Free energy of the spin-½ XYZ model on the square–octagon lattice with two types of bond at T = 5

The infinite square–octagon lattice has sites A, B, C and D in each cell (x,y). With a bare letter meaning cell 0, the bonds of type 1 are the translates of A–B, A–C, A–D(0,−1), B–D and C–D; those of type 2 are the translates of B–C(−1,0). Each site has Pauli matrices X, Y, Z, and H is the sum of −XᵢXⱼ + 2 YᵢYⱼ − 3 ZᵢZⱼ over bonds of type 1 and −(1/2) XᵢXⱼ + YᵢYⱼ − (3/2) ZᵢZⱼ over bonds of type 2. Bound f = −T ln tr e^(−H/T) per site.

Bounds are rounded outwards (lower ones down, upper ones up). Gaps and their scale Δ come from the printed numbers, and Δ is rounded up.

Cover the lattice with copies of a tile of N sites. The product of their Gibbs states gives Nf ≤ −T ln tr e^(−H_tile/T) + ⟨cut bonds⟩ (Gibbs–Bogoliubov).

The tile 1 = A, 2 = B, 3 = C, 4 = D has these levels.
even number of ↓: the characteristic polynomial has the factor E³ − 224E + 768, and the levels are −16.452, −12, 0 (×3), 3.645, 12, 12.808
odd number of ↓: −8, −4, 0 (×4), 4, 8
With them unrounded, the trace is e^(3.29) + e^(12/5) + e^(8/5) + e^(4/5) + 7 + … ≈ 53.3588, and the cut bonds average zero, so f ≤ −4.9712.

These are the bounds from the tiles found to keep the most squared coupling, with times that leave out that search.
N | bonds kept | f ≤ | time
4 | 4 of 6 | −4.9712 | <0.01 s
8 | 9 of 12 | −5.1006 | 0.02 s

Now order the sites by y, then x, then letter. Give each a shield, a few earlier sites, and let h be its bonds to earlier sites. By strong subadditivity, f is at least the mean over sites of ⟨h⟩ − T[S(site and shield) − S(shield)]. Each term alone is at least −T ln λmax(R), where R is e^(−h/T) traced over the site.
A has the earlier neighbour D(0,−1), and R = 2.720. Its shield then grows by C(−1,0), D(1,−1), D(−1,0).
B has the earlier neighbours A, C(−1,0), and R has eigenvalues 2.197, 2.752, 3.204, 3.475. Its shield then grows by D(1,−1), D(−1,0).
C has the earlier neighbour A, and R = 2.720. Its shield then grows by B, D(1,−1), D(−1,0).
D has the earlier neighbours C, B, and R has eigenvalues 2.000, 3.260, 4.233, 4.816. Its shield then grows by D(−1,0), D(1,−1).
So −(5/4) ln(2.720 × 3.475 × 2.720 × 4.816) gives f ≥ −6.03. The Markov entropy decomposition instead minimizes that mean over density matrices that agree wherever their images under H's symmetries overlap, with shields grown to k sites. Its gap to the best tiling's f ≤ −5.1006 is given relative to Δ = 2.02, the most that the best lower bound lets f lie below −T ln 2.
k | unknown averages | f ≥ | gap/Δ | time
1 | 15 | −5.7427 | 32% | 0.2 s
2 | 18 | −5.5229 | 21% | 0.1 s
3 | 117 | −5.4900 | 19% | 0.2 s
4 | 393 | −5.4830 | 19% | 0.7 s

These are some uncertified averages in the density matrices that attain those bounds.
average | k = 1 | k = 2 | k = 4
⟨XX⟩ on A, B | 0.332 | 0.328 | 0.328
⟨YY⟩ on A, B | −0.426 | −0.415 | −0.416
⟨ZZ⟩ on A, B | 0.669 | 0.629 | 0.617
⟨XX⟩ on A, D(0,−1) | 0.386 | 0.337 | 0.380
⟨YY⟩ on A, D(0,−1) | −0.467 | −0.412 | −0.460
⟨ZZ⟩ on A, D(0,−1) | 0.588 | 0.623 | 0.596
⟨XX⟩ on B, C(−1,0) | 0.180 | 0.136 | 0.103
⟨YY⟩ on B, C(−1,0) | −0.286 | −0.203 | −0.156
⟨ZZ⟩ on B, C(−1,0) | 0.580 | 0.417 | 0.284

For comparison, the high-temperature series −T ln 2 − (147/16)T⁻¹ − (123/16)T⁻² + (2891/128)T⁻³ is no bound. It is set beside the bounds on f here.
T | k = 3 ≥ | tiles ≤ | series
20 | −14.342 | −14.271 | −14.339
10 | −7.924 | −7.767 | −7.905
5 | −5.490 | −5.100 | −5.430
5/2 | −5.209 | −4.383 | −5.192
5/4 | −5.482 | −4.262 | −1.572